Glauber dynamics of the Ising antiferromagnet in a field on the honeycomb lattice with a site on every edge

Every site of the honeycomb lattice with a site on every edge (each corner site has 3 neighbours; each edge site has 2 neighbours) has a spin + or −. A configuration's weight has a factor 1/3 per bond with equal spins and 5 per +. At rate 1 each site is redrawn given the rest. Bound the generator's least nonzero decay rate Δ, for all large periodic systems whose sides are multiples of 6 cells.

All bounds and ranges are rounded outwards (lower limits down, upper ones up). The percentage width comes from the printed bounds.

Dobrushin's bound. A one-site difference between two coupled copies heals at rate 1. It spreads to a neighbour no faster than its influence, the total variation by which it changes that neighbour's law. So Δ ≥ 1 − Σ influence. Throughout, outside neighbours are treated as independent, even if shared or adjacent, which only adds cases. A site's law, as one neighbour (the partner) changes, with one row for each value of its odds:
other neighbours | odds +:− without the partner | P(+) if the partner is +, − | influence
corner site:
++ | 5:9 | 5/32, 5/8 | 15/32
+− | 5:1 | 5/8, 15/16 | 5/16
−− | 45:1 | 15/16, 135/136 | 15/272
edge site:
+ | 5:3 | 5/14, 5/6 | 10/21
− | 15:1 | 5/6, 45/46 | 10/69
Here weighting corner and edge sites 5:4 multiplies each term by the neighbour's weight over the site's, and 1 − max((12/5)·10/21, (5/2)·15/32) is −11/64, so it fails.

Pairs. Minus the generator is a sum H of projectors hₓ = 1 − (conditional average over site x), which commute unless adjacent, so H² ≥ H + Σ{h,h′} over bonds. Also {h,h′} ≥ −c(th + h′/t) for any t > 0, with c the two sites' maximal correlation given the rest. The largest distinct values:
their odds without each other | joint weights | c²
5:9, 5:3 | [[25,45], [135,27]] | 5400²/(70·162·160·72) = 25/112
5:9, 15:1 | [[25,5], [135,3]] | 600²/(30·138·160·8) = 25/368
5:1, 5:3 | [[25,45], [15,3]] | 600²/(70·18·40·48) = 25/168
5:1, 15:1 | [[75,15], [45,1]] | 600²/(90·46·120·16) = 25/552
45:1, 5:3 | [[75,135], [5,1]] | 600²/(210·6·80·136) = 25/952
45:1, 15:1 | [[675,135], [45,1]] | 5400²/(810·46·720·136) = 25/3128
So c ≤ 0.4725. Then weighting corner and edge sites 5:4 multiplies each term by the neighbour's weight over the site's, and 1 − max((12/5)·0.4725, (5/2)·0.4725) is about −0.18, so it fails.

The coefficient of h may depend on the other sites, which h leaves alone. An exact check shows {h,h′} + ah + a′h′ ≥ 0 with these a, listed by the site's odds without its partner, for partner +, −:
corner site: 5:9 → 0.31, 0.41; 5:1 → 0.26, 0.44; 45:1 → 0.05, 0.31
edge site: 5:3 → 0.46, 0.77; 15:1 → 0.16, 0.46
Over its bonds, a site's a add up to 3·0.31 = 0.93 amid +++ (corner); 0.41 + 2·0.26 = 0.93 amid ++− (corner); 2·0.44 + 0.05 = 0.93 amid +−− (corner); 3·0.31 = 0.93 amid −−− (corner); 2·0.46 = 0.92 amid ++ (edge); 0.77 + 0.16 = 0.93 amid +− (edge); 2·0.46 = 0.92 amid −− (edge). The largest possible sum is 0.93, so Δ ≥ 0.07.

Clusters. A semidefinite program shares the products in H² among the bonds and the connected sets of k sites, so that each set's Σb{h,h′} + Σah is ≥ 0 for every boundary. Then Δ ≥ 1 − Σa, summed over the sets that contain a site.
k | shapes | boundary cases | Δ ≥ (each a constant) | Δ ≥ (each a depends on the neighbours) | unknowns in the latter | seconds
2 | 1 | 6 | fails (≈ −0.16) | 0.0816 | 10 | 0.01
3 | 2 | 18 | 0.115 | 0.138 | 33 | 0.02
4 | 2 | 22 | 0.129 | 0.154 | 48 | 0.08
5 | 3 | 37 | 0.150 | 0.166 | 80 | 0.7
Without the positive products of non-neighbours, k = 5 gives 0.112.

Upper bound. Δ ≤ ⟨H²⟩/⟨H⟩ for any test function. Take Σεₓuₓ, with u = 1, −1 on +, − and ε alternating in sign. With dₓ = hₓuₓ, the ratio is 1 + 2Σ_bonds Re(ε*ε′)⟨dd′⟩/Σ_sites |ε|²⟨d²⟩. Each average lies between its extremes over all boundary conditions of a surrounding patch:
patch | ⟨d²⟩ corner | ⟨d²⟩ edge | ⟨dd′⟩ | Δ ≤
5 sites (0.01 s) | 0.454 to 0.633 | 0.298 to 0.794 | 0.116 to 0.293 | 0.619
10 sites (0.01 s) | 0.513 to 0.601 | 0.378 to 0.635 | 0.131 to 0.208 | 0.495
14 sites (0.02 s) | 0.561 to 0.598 | 0.403 to 0.598 | 0.145 to 0.205 | 0.419
20 sites (0.4 s) | 0.565 to 0.596 | 0.418 to 0.523 | 0.152 to 0.181 | 0.340
Per cell, the last is 1 + (−12·0.152)/(2·0.596 + 3·0.523). So 0.166 ≤ Δ ≤ 0.340, a width of 51% of the upper bound.